Lehmann's bounds on four ³Σ⁺ levels of LiHe₃⁷⁺ (line with spacings R, 3R/2 and R, R = 1 bohr)

Two electrons move in the continuum around fixed nuclei: Li, He(1), He(2) and He(3) lie on a line in that order, with spacings R, 3R/2 and R, where R = 1. In atomic units Ĥ = h₁ + h₂ + 1/r₁₂, with h = −∇²/2 − 3/r_Li − 2/r_He(1) − 2/r_He(2) − 2/r_He(3). Energies omit the nuclear repulsion, 4/1 + 6/1 + 4/1.5 + 4/2.5 + 6/2.5 + 6/3.5 ≈ 18.381. The point group is C∞v, of whose rotations about the z axis only multiples of 45° are used to sort the states. In the sector ³Σ⁺ (totally symmetric), the levels are E₀ ≤ E₁ ≤ …, with each multiplet counted once. Enclose the lowest few together.

Energy bounds are rounded outwards (lower ones and ρ down, upper ones up), and certified gaps are rounded up. Heights above E₀ and their percentages come from the printed bounds.

The states of h below −2.65 are counted by the eigenvalues above 1 of its Birman–Schwinger kernel. Expanding that in 1540 Sturmians, with a bound on the rest, shows that eigenvalue number 16 is at most 0.979, so there are only 15: 7×σ + 3×π + δ. Gaussian orbitals |i⟩ approximate those, and 5×σ + 3×π more allow for correlation. Bounds on their residuals prove h ≥ Σ eᵢ|i⟩⟨i| − 2.65(1 − P), where P projects on all 26. These are the main ones used below, with their radius about the centre of charge, their mean inverse distance from each kind of centre (which shows where they sit) and their e:

orbital | √⟨r²⟩ | ⟨1/r_Li⟩ | ⟨1/r_He(1)⟩ | ⟨1/r_He(2)⟩ | ⟨1/r_He(3)⟩ | e
1σ | 1.45 | 2.62 | 1.39 | 0.46 | 0.31 | −8.154
2σ | 1.30 | 0.59 | 0.83 | 1.80 | 1.10 | −6.684
3σ | 1.32 | 1.20 | 1.67 | 0.87 | 0.78 | −5.989
4σ | 1.79 | 0.49 | 0.73 | 1.24 | 1.64 | −4.635
5σ | 2.0 | 0.67 | 0.74 | 0.58 | 0.39 | −3.513
6σ | 2.4 | 0.65 | 0.51 | 0.59 | 0.47 | −3.031

Without repulsion a configuration has its bare energy, the sum of its e. A state with an electron outside P is only known to lie above −8.154 − 2.65 = −10.804, a ceiling on every bound from these orbitals. Bazley's projection restores part of the repulsion: by Cauchy–Schwarz, 1/r₁₂ is at least the operator that is (Q r₁₂ Q)⁻¹ on a set Q of configurations and 0 elsewhere, so that replacement lowers every level.

Alone in Q, a configuration is lifted by 1/⟨r₁₂⟩, which is less than its true ⟨1/r₁₂⟩, while the others stay at their bare energies. The lowest few are:

sector | configuration | bare | ⟨r₁₂⟩ | bare + 1/⟨r₁₂⟩ | ⟨1/r₁₂⟩
³Σ⁺ | 1σ 2σ | −8.154 − 6.684 = −14.838 | 2.311 | −14.41 | 0.502
³Σ⁺ | 1σ 3σ | −8.154 − 5.989 = −14.143 | 1.686 | −13.55 | 0.766
³Σ⁺ | 1σ 4σ | −8.154 − 4.635 = −12.789 | 2.727 | −12.42 | 0.459
³Σ⁺ | 2σ 3σ | −6.684 − 5.989 = −12.673 | 2.097 | −12.20 | 0.560
³Σ⁺ | 1σ 5σ | −8.154 − 3.513 = −11.667 | 1.977 | −11.16 | 0.601
³Σ⁺ | 2σ 4σ | −6.684 − 4.635 = −11.319 | 1.616 | −10.70 | 0.735
³Σ⁺ | 1σ 6σ | −8.154 − 3.031 = −11.185 | 2.440 | −10.78 | 0.508

That projection supplies a ρ ≤ Eₙ. Take the lowest n Ritz functions ψ of K correlated Gaussians, with upper bounds λ and residuals r = (Ĥ − λ)ψ. If their matrix of (Ĥ − x)(Ĥ − ρ) has k negative eigenvalues, then at least k levels lie between x and ρ, so Eₙ₋ₖ > x. That is Lehmann's bound. Even with half its kinetic energy, h is certified to stay above −15.5. So with T the electrons' kinetic energy and any s > 0, Ĥ + c ≥ (T + s)/2 for c = 31 + s/2. Dividing the product by Ĥ + c gives a weighted bound, in which (ρ + c)μ takes the place of ‖r‖² when x is near λ, for a certified μ ≥ 2⟨r|(T + s)⁻¹|r⟩. For comparison, "one by one" estimates the gap from applying that to single functions from the top down, each taking as its ρ the better of the result for the level above and Bazley's bound on it.

³Σ⁺ has 12·11/2 (σ⊗σ) + 6·5/2 (π⊗π) = 81 configurations. With Q made from the lowest orbitals:

orbitals | size of Q | E₀ ≥ | E₁ ≥ | E₂ ≥ | E₃ ≥ | E₄ ≥
2 | 1 | −14.406 | −14.143 | −12.789 | −12.673 | −11.667
3 | 3 | −14.386 | −13.471 | −12.789 | −12.180 | −11.667
4 | 6 | −14.382 | −13.444 | −12.376 | −12.155 | −11.667
8 | 7 | −14.381 | −13.444 | −12.376 | −12.155 | −11.667
15 | 24 | −14.379 | −13.428 | −12.357 | −12.143 | −11.151
21 | 46 | −14.378 | −13.418 | −12.339 | −12.136 | −11.141
26 | 81 | −14.377 | −13.400 | −12.333 | −12.133 | −11.122

Take n = 4, ρ = −11.122, s = 10 and c = 36. In brackets is each Ritz value's gap to its weighted lower bound, with both rounded outwards:

K | λ₀ | λ₁ | λ₂ | λ₃ | seconds
8 | −13.973 (13.149) | −12.937 (10.736) | −11.793 (7.154) | −11.520 (6.367) | 0.4
16 | −14.236 (5.001) | −13.233 (4.083) | −12.069 (3.670) | −11.931 (3.417) | 0.8
32 | −14.335 (0.417) | −13.316 (1.163) | −12.248 (1.806) | −12.058 (1.969) | 1.5
64 | −14.356 (0.108) | −13.366 (0.200) | −12.301 (0.504) | −12.099 (0.548) | 3.6
128 | −14.361 (0.017) | −13.374 (0.032) | −12.313 (0.083) | −12.110 (0.093) | 13
256 | −14.3627 (0.0019) | −13.3752 (0.0037) | −12.3147 (0.0099) | −12.111 (0.015) | 46

At K = 256, the certified gaps compare with the estimates from the matrix's diagonal alone:

level | ‖r‖²/(ρ − λ) | unweighted gap | μ(ρ + c)/(ρ − λ) | weighted gap | one by one
E₀ | 1.51/3.2407 ≈ 0.47 | 0.51 | 0.000240·24.878/3.2407 ≈ 0.0018 | 0.0019 | 0.0055
E₁ | 1.67/2.2532 ≈ 0.74 | 0.79 | 0.000322·24.878/2.2532 ≈ 0.0036 | 0.0037 | 0.0073
E₂ | 1.83/1.1927 ≈ 1.5 | 1.6 | 0.000469·24.878/1.1927 ≈ 0.0098 | 0.0099 | 0.059
E₃ | 1.25/0.989 ≈ 1.3 | 1.3 | 0.000547·24.878/0.989 ≈ 0.014 | 0.015 | 0.014

level | leading configurations (uncertified) | best enclosure | height above E₀
E₀ | 1σ 2σ 96% | [−14.3646, −14.3627] | —
E₁ | 1σ 3σ 94% | [−13.3789, −13.3752] | [0.9838, 0.9894] (±0.28%)
E₂ | 1σ 4σ 96% | [−12.3246, −12.3147] | [2.0381, 2.0499] (±0.29%)
E₃ | 2σ 3σ 98% | [−12.126, −12.111] | [2.2367, 2.2536] (±0.38%)